Three different atoms in a one-dimensional trap

Atoms A, B and C of masses 1, 4 and 1 move on a continuous line, each in a harmonic trap with ħ = ω = 1. Pairs repel by gδ(x − x′), with g(AB) = 1, g(AC) = 1 and g(BC) = 3. E is the second level of even parity of the internal motion, without the centre of mass's ½.

Bounds are rounded outwards (lower ones down, upper ones up). Gaps come from the printed numbers.

In mass-scaled coordinates this is a plane oscillator, where a pair of reduced mass μ makes a δ line of strength γ = g√μ: 1√(4/5) = 0.89443 for AB, 1√(1/2) = 0.70711 for AC and 3√(4/5) = 2.6833 for BC. Each ordering fills a wedge of angle φ, with cos²φ = (4/5) × (1/2)/1² = 2/5 (50.768°) for BAC, cos²φ = (4/5) × (4/5)/4² = 1/25 (78.463°) for ABC and cos²φ = (1/2) × (4/5)/1² = 2/5 (50.768°) for ACB. Free levels are 1, 3, 3, 3, 5, 5, 5, 5, …, and hard cores on all three pairs give 1 + 180°/50.768° in BAC, so 3 ≤ E ≤ 4.546.

In the free states with (2, 0), (1, 1) and (0, 2) quanta along and across AB, √π V = 0.89443 × [[1, 0, 0], [0, 0, 0], [0, 0, 1/2]] + 0.70711 × [[17/50, 0.0693, 9/25], [0.0693, 18/25, 0.2771], [9/25, 0.2771, 11/25]] + 2.6833 × [[0.4624, 0.1219, 0.0576], [0.1219, 0.1152, −0.2605], [0.0576, −0.2605, 0.9224]] ≈ [[2.376, 0.376, 0.409], [0.376, 0.818, −0.503], [0.409, −0.503, 3.233]], with eigenvalues 0.601, 2.384 and 3.442, so first order estimates 3 + 0.601/√π = 3.339.

Weinstein weakens each line by letting it act on only n Hermite modes. With G their free resolvent, each negative eigenvalue of 1/γ + G(ε) is a level lifted above ε. Take ε = 3.08 and the mode exp(−x²/2), which leaves 2.58 for the motion across. On one line G = Γ(−1.04)/2Γ(−0.54) = −3.4546. Between lines √π G = Σⱼ C(2j, j) 4⁻ʲ cos²ʲφ/(2j + 1 − ε):
AB and AC: −1/2.08 − (1/5)/0.08 + (3/50)/1.92 + (1/50)/3.92 + (7/1000)/5.92 + …, so the whole series gives G = −1.6603
AB and BC: −1/2.08 − (1/50)/0.08 + (3/5000)/1.92 + 2.00×10⁻⁵/3.92 + 7.00×10⁻⁷/5.92 + …, so G = −0.4121
AC and BC: −1/2.08 − (1/5)/0.08 + (3/50)/1.92 + (1/50)/3.92 + (7/1000)/5.92 + …, so G = −1.6603.
On AB, AC and BC, 1/γ + G = [[1.1180 − 3.4546, −1.6603, −0.4121], [−1.6603, 1.4142 − 3.4546, −1.6603], [−0.4121, −1.6603, 0.3727 − 3.4546]], with eigenvalues −5.02, −2.29 and −0.146. Of four free levels under 3.08, one can stay, so E ≥ 3.08. At 3.13, [[−0.970, −1.111, −0.351], [−1.111, −0.674, −1.111], [−0.351, −1.111, −1.715]] lifts two of four, too few.

Rayleigh–Ritz with polynomials in each wedge's polar coordinates gives upper bounds. Gaps are relative to the shift from 3, about 0.255.
n | trial functions | lower | upper | gap | time
1 | 7 | 3.08 | 3.91 | 325% | 0.12 s
2 | 19 | 3.254 | 3.266 | 4.7% | 0.13 s
4 | 61 | 3.254843 | 3.254901 | 0.023% | 0.15 s
8 | 127 | 3.254874 | 3.254889 | 0.0059% | 0.21 s
16 | 271 | 3.2548837 | 3.2548886 | 0.0019% | 0.41 s
32 | 433 | 3.2548868 | 3.2548886 | 0.00071% | 1.0 s
So 3.2548868 ≤ E ≤ 3.2548886. Eight modes give 3.250 without AB (whose trial ⟨V⟩ is 0.002), 3.040 without AC (whose trial ⟨V⟩ is 0.200) and 3.235 without BC (whose trial ⟨V⟩ is 0.001).

The same methods enclose the other low levels of this symmetry.
level | free | bounds (lower at n = 8) | all cores hard
lowest | 1 | [2.2604, 2.2617] | 1 + 180°/78.463° ≈ 3.294 in ABC
third | 3 | [3.832773, 3.832792] | 1 + 180°/50.768° ≈ 4.546 in ACB
fourth | 3 | [4.1142, 4.1171] | 3 + 180°/78.463° ≈ 5.294 in ABC
fifth | 5 | [5.120498, 5.120501] | 1 + 360°/78.463° ≈ 5.588 in ABC
sixth | 5 | [5.228435, 5.228463] | 3 + 180°/50.768° ≈ 6.546 in BAC

Scaling all couplings:
g(AB), g(AC), g(BC) | lower at n = 16 | upper
0.1, 0.1, 0.3 | 3.0327117 | 3.0327118
0.5, 0.5, 1.5 | 3.1438854 | 3.1438860
2, 2, 6 | 3.439985 | 3.440012
10, 10, 30 | 4.1484028 | 4.1484110